4-state Potts model on the hcp lattice, with J₁, J₁′, J₂, J₃ and J₄′

The infinite hcp lattice consists of the integer points (x, y, z) with x − y ≡ 0 mod 3 for even z and x − y ≡ 1 mod 3 for odd z, with metric R² = x² + xy + y² + 2z². Each site has one of 4 colours s, and H = Σ J δ(sᵢ, sⱼ), counting each pair once, with couplings labelled by symmetry class.

class | R² | example | pairs per site
1 | 3 | (0,0,0) to (1,1,0), Δz = 0 | 3
1′ | 3 | (0,0,0) to (1,0,1), Δz = ±1 | 3
2 | 6 | (0,0,0) to (0,2,1) | 3
3 | 8 | (0,0,0) to (0,0,2) | 1
4′ | 9 | (0,0,0) to (3,0,0), Δz = 0 | 3

Bound the ground-state energy per site, E₀, for (J₁, J₁′, J₂, J₃, J₄′) = (−20, −7, 9, 11, 13), (4, 4, 1, 1, 1) and (8, 9, 5, −2, 2).

With spatial averages P = ⟨δ(sᵢ, sⱼ)⟩, the energy per site is E = 3J₁P₁ + 3J₁′P₁′ + 3J₂P₂ + J₃P₃ + 3J₄′P₄′. An inequality that holds in every state of a small cluster can be averaged over all the cluster's symmetry images. That makes it a linear constraint on these moments in any configuration, periodic or not. Below, a, b, c, … are the values on a cluster's sites, in order, and brackets give the classes of their pairs. Each step adds a constraint that the last optimum violates, and minimizes E again. The steps were picked from a wider search, with the final certificate known.

For (−20, −7, 9, 11, 13), E = −60P₁ − 21P₁′ + 27P₂ + 11P₃ + 39P₄′. Term by term, E ≥ −81 at the moments (P₁, P₁′, P₂, P₃, P₄′) = (1, 1, 0, 0, 0).
On the triangle a (0,0,0), b (3,0,0), c (1,1,0) [ac, bc in class 1; ab in 4′], weights 1, 1, −1 give ⟨Σ N²⟩ = 3 − 4P₁ + 2P₄′ ≥ 1, or L₁ = 1 − 2P₁ + P₄′ ≥ 0. Here N is the total weight of the sites of one colour, and 4 integers with a given sum have the least Σ N² when as equal as possible. It was −1 at the last optimum; now linear programming gives E ≥ −51 at (1/2, 1, 0, 0, 0).
On the triangle a (0,0,0), b (1,0,1), c (0,0,2) [ab, bc in 1′; ac in 3], weights 1, −1, 1 give ⟨Σ N²⟩ = 3 − 4P₁′ + 2P₃ ≥ 1, or L₂ = 1 − 2P₁′ + P₃ ≥ 0. It was −1; now E ≥ −81/2 at (1/2, 1/2, 0, 0, 0).
On the tetrahedron a (0,0,0), b (1,0,1), c (0,2,1), d (0,0,2) [bc in 1; ab, bd in 1′; ac, cd in 2; ad in 3], weights 1, −1, 1, 1 give ⟨Σ N²⟩ = 4 − 2P₁ − 4P₁′ + 4P₂ + 2P₃ ≥ 1+1, or L₃ = 1 − P₁ − 2P₁′ + 2P₂ + P₃ ≥ 0. It was −1/2; now E ≥ −141/4 at (1/2, 1/4, 0, 0, 0).
On the centred triangle a (0,0,0), b (3,0,0), c (1,1,0), d (0,3,0) [ac, bc, cd in 1; ab, ad, bd in 4′], weights 1, 1, −1, 1 give ⟨Σ N²⟩ = 4 − 6P₁ + 6P₄′ ≥ 1+1, or L₄ = 1 − 3P₁ + 3P₄′ ≥ 0. It was −1/2; now E ≥ −61/2 at (2/3, 1/6, 0, 0, 1/3).
On a (0,0,0), b (−1,2,0), c (0,3,0), d (1,0,1), e (−1,1,1), f (2,1,1) [ab, bc, de, df in 1; ad, ae, be in 1′; bd, cf in 2; af, bf, cd, ce in a further class 4, with R² = 9; ac, ef in 4′], weights 1, −1, 1, −1, 1, 1 give ⟨Σ N²⟩ = 6 − 8P₁ − 2P₁′ + 4P₂ + 4P₄′ ≥ 1+1, or L₅ = 2 − 4P₁ − P₁′ + 2P₂ + 2P₄′ ≥ 0. It was −1/6; now E ≥ −59/2 at (2/3, 1/3, 1/6, 0, 1/3).
On a (1,0,−1), b (1,−2,0), c (2,−1,0), d (0,0,0), e (3,0,0), f (1,1,0), g (−1,2,0), k (2,2,0), l (0,3,0), m (1,0,1), with [ab] for δ(a, b), add these lines, whose means follow the arrows:
  −([fk] + [fl]) − 2([ek] + [gl] + [kl]) − 3([ef] + [fg]) − 4([bc] + [bd]) − 6[cd] − 7([ce] + [dg]) → −42P₁
  −2([ac] + [ad] + [cm] + [dm]) − 4([af] + [fm]) → −16P₁′
  4([ab] + [ae] + [ag] + [bm] + [em] + [gm]) → 24P₂
  4[am] → 4P₃
  4([ck] + [dl]) + 3([cg] + [de] + [el] + [gk]) → 20P₄′
  4([be] + [bg]) − 4([cl] + [dk]) → 0, in a further class 6, with R² = 12
Over 4¹⁰ states the least sum is −22, so L₆ = 11 − 21P₁ − 8P₁′ + 12P₂ + 2P₃ + 10P₄′ ≥ 0. It was −1/3; now E ≥ −29 at (2/3, 5/12, 1/4, 0, 1/3).
The certificate is E + 29 = (9/2)L₃ + 8L₄ + (3/2)L₆ + (7/2)P₃, in which no term is negative. From above, a search of periodic cells suggests colour 1 at (0,0,0), (0,3,0), (1,0,1), (0,2,1); colour 2 at (0,5,1), (0,0,2), (3,0,2), (1,0,3); otherwise colour 3, with periods (1,1,0), (4,−5,2), (−4,5,2) (12-site cell). Per cell 24 of 36, 15 of 36, 9 of 36, 0 of 12 and 12 of 36 pairs are alike, which matches the optimum, so E₀ = −29.
Relative to the ordering energy (a uniformly random configuration’s energy minus this one’s), −1 + 29 = 28, the gap went 186%, 79%, 41%, 22%, 5.4%, 1.8%, 0, and dropping one constraint reopens it to 5.4% (L₃), 13% (L₄) or 1.8% (L₆). The simpler choice of colour 1 where x − y + 3z ≡ 1, 4 mod 12; colour 2 for 6, 9; colour 3 for 7, 10; otherwise colour 4 (8-site cell) has moments (2/3, 0, 0, 0, 1/3), so the certificate's nonzero terms are L₃ = 1/3 and L₆ = 1/3, and it lies (9/2)·(1/3) + (3/2)·(1/3) = 2 above the lower bound.

For (4, 4, 1, 1, 1), E = 12P₁ + 12P₁′ + 3P₂ + P₃ + 3P₄′. With L₁ to L₆, E ≥ 0 at (0, 0, 0, 0, 0).
On a (2,−1,0), b (0,0,0), c (3,0,0), d (1,1,0), e (1,0,1) [ab, ac, ad, bd, cd in 1; ae, be, de in 1′; ce in 2; bc in 4′], unit weights give ⟨Σ N²⟩ = 5 + 10P₁ + 6P₁′ + 2P₂ + 2P₄′ ≥ 4+1+1+1, or L₇ = −1 + 5P₁ + 3P₁′ + P₂ + P₄′ ≥ 0. It was −1; now E ≥ 12/5 at (1/5, 0, 0, 0, 0).
On the triangular bipyramid a (1,0,−1), b (2,−1,0), c (0,0,0), d (1,1,0), e (1,0,1) [bc, bd, cd in 1; ab, ac, ad, be, ce, de in 1′; ae in 3], unit weights give ⟨Σ N²⟩ = 5 + 6P₁ + 12P₁′ + 2P₃ ≥ 4+1+1+1, or L₈ = −1 + 3P₁ + 6P₁′ + P₃ ≥ 0. It was −2/5; now E ≥ 14/5 at (1/5, 0, 0, 2/5, 0).
On a (1,0,−1), b (0,0,0), c (3,0,0), d (1,1,0), e (1,0,1) [bd, cd in 1; ab, ad, be, de in 1′; ac, ce in 2; ae in 3; bc in 4′], unit weights give ⟨Σ N²⟩ = 5 + 4P₁ + 8P₁′ + 4P₂ + 2P₃ + 2P₄′ ≥ 4+1+1+1, or L₉ = −1 + 2P₁ + 4P₁′ + 2P₂ + P₃ + P₄′ ≥ 0. It was −1/5; now E ≥ 32/11 at (2/11, 0, 1/11, 5/11, 0).
On a (0,0,0), b (1,1,0), c (−1,2,0), d (1,0,1), e (0,2,1) [ab, ac, bc, de in 1; ad, bd, be, ce in 1′; ae, cd in 2], unit weights give ⟨Σ N²⟩ = 5 + 8P₁ + 8P₁′ + 4P₂ ≥ 4+1+1+1, or L₁₀ = −1 + 4P₁ + 4P₁′ + 2P₂ ≥ 0. It was −1/11; now E ≥ 77/26 at (2/13, 1/26, 3/26, 4/13, 0).
On a (1,0,−1), b (2,−1,0), c (0,0,0), d (3,0,0), e (1,1,0), f (1,0,1) [bc, bd, be, ce, de in 1; ab, ac, ae, bf, cf, ef in 1′; ad, df in 2; af in 3; cd in 4′], unit weights give ⟨Σ N²⟩ = 6 + 10P₁ + 12P₁′ + 4P₂ + 2P₃ + 2P₄′ ≥ 4+4+1+1, or L₁₁ = −2 + 5P₁ + 6P₁′ + 2P₂ + P₃ + P₄′ ≥ 0. It was −6/13; now E ≥ 13/4 at (1/8, 0, 3/8, 5/8, 0).
On the regular octahedron a (0,0,0), b (1,1,0), c (−1,2,0), d (1,0,1), e (−1,1,1), f (0,2,1) [ab, ac, bc, de, df, ef in 1; ad, ae, bd, bf, ce, cf in 1′; af, be, cd in 2], unit weights give ⟨Σ N²⟩ = 6 + 12P₁ + 12P₁′ + 6P₂ ≥ 4+4+1+1, or L₁₂ = −2 + 6P₁ + 6P₁′ + 3P₂ ≥ 0. It was −1/8; now E ≥ 33/10 at (1/10, 1/30, 2/5, 1/2, 0).
On a (2,−1,0), b (0,0,0), c (3,0,0), d (1,1,0), e (−1,2,0), f (2,2,0), g (0,3,0), k (1,0,1), l (2,1,1), m (0,2,1), add:
  2([ac] + [ad] + [bd] + [be] + [cd] + [de] + [df] + [dg] + [fg]) + [ab] + [cf] + [eg] + [kl] + [km] + [lm] → 24P₁
  2([ak] + [bk] + [cl] + [dk] + [dl] + [dm] + [em] + [fl] + [gm]) → 18P₁′
  [al] + [bm] + [ck] + [ek] + [fm] + [gl] → 6P₂
  [ae] + [af] + [bc] + [bg] + [cg] + [ef] → 6P₄′
Over 4¹⁰ states the least sum is 6, so L₁₃ = −1 + 4P₁ + 3P₁′ + P₂ + P₄′ ≥ 0. It was −1/10; now E ≥ 7/2 at (0, 1/6, 1/2, 0, 0).
The certificate is E − 7/2 = (1/2)L₈ + (1/2)L₁₁ + 2L₁₃ + (1/2)P₄′. Take colour 1 at (0,0,0), (0,2,3); colour 2 at (0,3,0), (1,0,3); colour 3 at (0,2,1), (0,0,2); otherwise colour 4, with periods (1,1,2), (1,1,−2), (−2,4,0) (8-site cell). Per cell 0 of 24, 4 of 24, 12 of 24, 0 of 8 and 0 of 24 pairs are alike, which matches the optimum, so E₀ = 7/2.
Relative to the ordering energy, 31/4 − 7/2 = 17/4, the gap went 82%, 26%, 16%, 14%, 13%, 5.9%, 4.7%, 0, and dropping one constraint reopens it to 12% (L₈), 3.9% (L₁₁) or 4.7% (L₁₃). For general couplings the multipliers are (J₁′ − 3J₂)/2 on L₈, (3J₂ + 2J₃ − J₁′)/2 on L₁₁, J₁′ − 2J₃ on L₁₃, 3J₁ − 3J₁′ − 3J₂ + 3J₃ on P₁ and (2J₃ + 6J₄′ − J₁′ − 3J₂)/2 on P₄′. Varying J₄′ alone, the proof holds for J₄′ ≥ 5/6.

For (8, 9, 5, −2, 2), E = 24P₁ + 27P₁′ + 15P₂ − 2P₃ + 6P₄′. With L₁ to L₁₃, E ≥ 6 at (1/3, 0, 0, 1, 0).
The certificate is E − 6 = 4L₁₂ + 3P₁′ + 3P₂ + 2(1 − P₃) + 6P₄′. Take colour 1 where x − y ≡ 0, 7 mod 12; colour 2 for 3, 10; colour 3 for 1, 6; otherwise colour 4 (8-site cell). Per cell 8 of 24, 0 of 24, 0 of 24, 8 of 8 and 0 of 24 pairs are alike, which matches the optimum, so E₀ = 6.
Relative to the ordering energy, 35/2 − 6 = 23/2, dropping one constraint reopens the gap to 17% (L₁₂). As P₁ = 1/3 + (1/6)L₁₂ − P₁′ − (1/2)P₂, any configuration within ε of E₀ has 1/3 − (1/3)ε ≤ P₁ ≤ 1/3 + (1/24)ε.

The searches whose results were kept took 2 s.